Is the CCSD density matrix that of any state? Plumbane (PbH₄) with Pb–H at 2.6 Å, (8e, 8o)

The model geometry is Td, with these bond lengths in Å: each Pb–H 1.76. From there Pb–H1, Pb–H2, Pb–H3 and Pb–H4 are set to 2.6 Å, the pieces moving rigidly. H is the Coulomb Hamiltonian of 8 electrons in the 8 natural orbitals of a ¹A₁ CASSCF/def2-SVP (core potential on Pb) solution, with 9 inner orbitals (4 a₁, 1 a₂, 2 b₁, 2 b₂) kept full. This finite model is defined by its integrals in double precision, and its lower bounds say nothing about the continuum.

Orbitals (C2v labels; main atomic weights):
1 (a₁): Pb 6s
2 (a₁): σ(Pb–H); H 1s 65%, Pb 6p 34%
3 (b₁): σ(Pb–H1, Pb–H2); H1/H2 1s 65%, Pb 6p 34%
4 (b₂): σ(Pb–H3, Pb–H4); H3/H4 1s 65%, Pb 6p 34%
5 (a₁): σ*(Pb–H); H 1s 90%, Pb 6s 10%
6 (a₁): σ*(Pb–H); Pb 6p 64%, H 1s 35%
7 (b₁): σ*(Pb–H1, Pb–H2); Pb 6p 64%, H1/H2 1s 35%
8 (b₂): σ*(Pb–H3, Pb–H4); Pb 6p 64%, H3/H4 1s 35%

The determinant Φ with occupations |22220000⟩ lies at −193.7690 hartree. E is H's lowest singlet eigenvalue, in millihartree (mEh) from there, and −E will be called the correlation energy. Which positivity conditions do the CCSD moments break, and does that take the CCSD energy below E?

Energy bounds are rounded outwards (lower ones down, upper ones up), and the Hartree–Fock, MP2, CCSD and CCSD(T) energies towards E. The bounds' gaps, and the percentages that follow, come from the printed numbers.

⟨H⟩ is linear in the one- and two-electron density matrices (the moments), so its minimum under conditions that every state obeys is a lower bound, here certified in interval arithmetic. The minimizing moments are called the optimum. With annihilators a, occupations n = a†a and their total N, ⟨B†B⟩ ≥ 0 for any linear combination B of monomials aa (D), a†a† (Q) or a†a (G). For aaa (T1) or a†aa (T2), the three-electron terms cancel in ⟨B†B + BB†⟩ ≥ 0. The moments are spin-invariant, and obey the sum rules ⟨X(N − 8)⟩ = ⟨XS_z⟩ = 0 for X = 1 or a†a.

Full CI (492 ¹A₁ functions) gives a state Ψ with the leading weights |22220000⟩ 0.626, |21121010⟩ 0.047, |21211001⟩ 0.047, |22022000⟩ 0.040, |20222000⟩ 0.040, |22202000⟩ 0.040. Ψ proves E ≤ −186.610 and is numerically exact, so a lower bound's gap to that is its own slack. MP2, CCSD (iterated from the CISD amplitudes) and CCSD(T) are floating-point values for the same H, on the restricted Hartree–Fock solution that Φ relaxes to. Its HOMO–LUMO gap is 0.27 hartree. In mEh from Φ, it lies at −3.691, MP2 at −99.832, CCSD at −171.403 and CCSD(T) at −181.008.

The CCSD moments are symmetrized matrix elements between its left (Λ) and right states. They obey the sum rules and give its energy, but since the two states differ, squares need not be positive. Like the optima, they are uncertified. In this selection, n with no arrow counts both spins, and S is an orbital's spin.
rounded mean of | Ψ | CCSD | DQG+T1+T2 | DQG
n₁ | 1.975 | 1.972 | 1.973 | 1.936
n₂, n₃, n₄ | 1.730 | 1.783 | 1.728 | 1.736
n₅ | 0.469 | 0.385 | 0.471 | 0.451
n₆, n₇, n₈ | 0.122 | 0.097 | 0.125 | 0.135
a†₅↑a†₅↓a₃↓a₃↑ | −0.171 | −0.167 | −0.170 | −0.189
a†₇↑a†₇↓a₃↓a₃↑ | −0.103 | −0.098 | −0.106 | −0.138
a†₇↑a†₇↓a₂↓a₂↑ | −0.051 | −0.057 | −0.048 | −0.016
S₂·S₃ | −0.046 | −0.044 | −0.046 | −0.043
S₅·S₆ | −0.041 | −0.038 | −0.042 | −0.044

An eigenvalue is the least value of a condition's mean square over B with coefficients of norm 1. For the CCSD moments:
condition | eigenvalue | its operator B
D | −0.0024 | 0.56 a₆↓a₆↑ + 0.56 a₇↓a₇↑ + 0.56 a₈↓a₈↑ − 0.16 a₅↓a₅↑ + …
Q | −0.00029 | 0.70 a†₁↑a†₃↓ − 0.70 a†₁↓a†₃↑ + …
G | −0.0013 | 0.46 a†₃↑a₇↑ + 0.46 a†₃↓a₇↓ + 0.46 a†₄↑a₈↑ + 0.46 a†₄↓a₈↓ − 0.21 a†₁↑a₆↑ + …
T1 | −0.00036 | 0.64 a₇↑a₃↓a₃↑ + 0.38 a₆↑a₃↑a₂↓ − 0.28 a₈↑a₄↓a₃↑ − 0.23 a₆↑a₃↓a₂↑ + 0.21 a₇↓a₂↑a₁↑ + …
T2 | −0.0083 | 0.32 n₅↓a₅↑ + 0.30 n₆↓a₅↑ + 0.30 n₇↓a₅↑ + 0.30 n₈↓a₅↑ + 0.19 n₆↑a₅↑ + …

CCSD violates D, for example on orbitals 3 [σ(Pb–H1, Pb–H2)], 4 [σ(Pb–H3, Pb–H4)], 7 [σ*(Pb–H1, Pb–H2)] and 8 [σ*(Pb–H3, Pb–H4)]. Take B₁ = a₄↓a₃↑ and B₂ = a₈↑a₇↓.
rounded mean of | Ψ | CCSD
B₁†B₁ = n₃↑n₄↓ | 0.74503 | 0.78352
B₂†B₂ = n₇↓n₈↑ | 0.00397 | 0.00017
B₁†B₂ = a†₃↑a†₄↓a₈↑a₇↓ | 0.00555 | 0.01439
In the last column the cross term's size exceeds the Cauchy–Schwarz limit √(0.78352×0.00017) = 0.01154. For B = B₁ − 40B₂, ⟨B†B⟩ = 0.78352 + 1600×0.00017 − 80×0.01439 = −0.09568, against 6.65303 in Ψ.

CCSD violates Q, for example on orbitals 3 [σ(Pb–H1, Pb–H2)], 4 [σ(Pb–H3, Pb–H4)], 7 [σ*(Pb–H1, Pb–H2)] and 8 [σ*(Pb–H3, Pb–H4)]. Take B₁ = a†₇↓a†₈↑ and B₂ = a†₃↑a†₄↓.
rounded mean of | Ψ | CCSD
B₁†B₁ = (1−n₇↓)(1−n₈↑) = 1 − n₇↓ − n₈↑ + n₇↓n₈↑ | 0.88153 | 0.90276
B₂†B₂ = (1−n₃↑)(1−n₄↓) = 1 − n₃↑ − n₄↓ + n₃↑n₄↓ | 0.01552 | 0.00017
B₁†B₂ = a₈↑a₇↓a†₃↑a†₄↓ = a†₃↑a†₄↓a₈↑a₇↓ | 0.00555 | 0.01439
In the last column the cross term's size exceeds the Cauchy–Schwarz limit √(0.90276×0.00017) = 0.01239. For B = B₁ − 48B₂, ⟨B†B⟩ = 0.90276 + 2304×0.00017 − 96×0.01439 = −0.08700, against 36.10681 in Ψ.

CCSD violates G, for example on orbitals 2 [σ(Pb–H)], 3 [σ(Pb–H1, Pb–H2)], 5 [σ*(Pb–H)] and 7 [σ*(Pb–H1, Pb–H2)]. Take B₁ = a†₅↑a₃↓, B₂ = a†₃↑a₅↓ and B₃ = a†₂↑a₇↓.
rounded mean of | Ψ | CCSD
B₁†B₁ = n₃↓(1−n₅↑) = n₃↓ − n₃↓n₅↑ | 0.71715 | 0.76234
B₂†B₂ = (1−n₃↑)n₅↓ = n₅↓ − n₃↑n₅↓ | 0.08712 | 0.06335
B₃†B₃ = (1−n₂↑)n₇↓ = n₇↓ − n₂↑n₇↓ | 0.02828 | 0.01898
B₁†B₂ = a†₃↓a₅↑a†₃↑a₅↓ = −a†₃↑a†₃↓a₅↓a₅↑ | 0.17114 | 0.16693
B₁†B₃ = a†₃↓a₅↑a†₂↑a₇↓ = −a†₂↑a†₃↓a₇↓a₅↑ | 0.10140 | 0.09824
B₂†B₃ = a†₅↓a₃↑a†₂↑a₇↓ = −a†₂↑a†₅↓a₇↓a₃↑ | 0.03518 | 0.03470
For B = B₁ + 16B₂ − 33B₃, the last column gives ⟨B†B⟩ = 0.76234 + 256×0.06335 + 1089×0.01898 + 32×0.16693 − 66×0.09824 − 1056×0.03470 = −0.13612, against 15.45079 in Ψ.

The lower bounds L are:
conditions | L | gap over −E | seconds
DQ | −352.162 | 89% | 0.1
DQG | −205.603 | 10% | 0.2
DQG+T1 | −193.082 | 3.5% | 0.4
DQG+T1+T2 | −187.519 | 0.49% | 1.9
Each comes with an identity ⟨H⟩ − L = a sum of squares, which holds for any moments that obey the sum rules. Split by condition, the certificates found give, in mEh:
certificate | moments | D | Q | G | T1 | T2 | rounding | ⟨H⟩ − L
DQ | Ψ | 70.645 | 94.906 | – | – | – | 0.001 | 165.552
DQ | CCSD | 77.781 | 102.978 | – | – | – | 0.000 | 180.759
DQG | Ψ | 5.592 | 4.815 | 8.585 | – | – | 0.001 | 18.993
DQG | CCSD | 9.178 | 10.022 | 15.000 | – | – | 0.000 | 34.200
DQG+T1 | Ψ | 0.259 | 0.781 | 1.864 | 3.567 | – | 0.001 | 6.472
DQG+T1 | CCSD | 1.800 | 2.791 | 8.927 | 8.161 | – | 0.000 | 21.679
DQG+T1+T2 | Ψ | 0.036 | 0.120 | 0.115 | 0.106 | 0.531 | 0.001 | 0.909
DQG+T1+T2 | CCSD | 0.326 | 2.240 | 0.671 | 1.057 | 11.822 | 0.000 | 16.116

CCSD is at least 15.207 mEh above E (about 8.1% of −E), although no state has its moments. CCSD(T) is at least 5.602 mEh above E (about 3.0% of −E). MP2 is at least 86.778 mEh above E (about 47% of −E).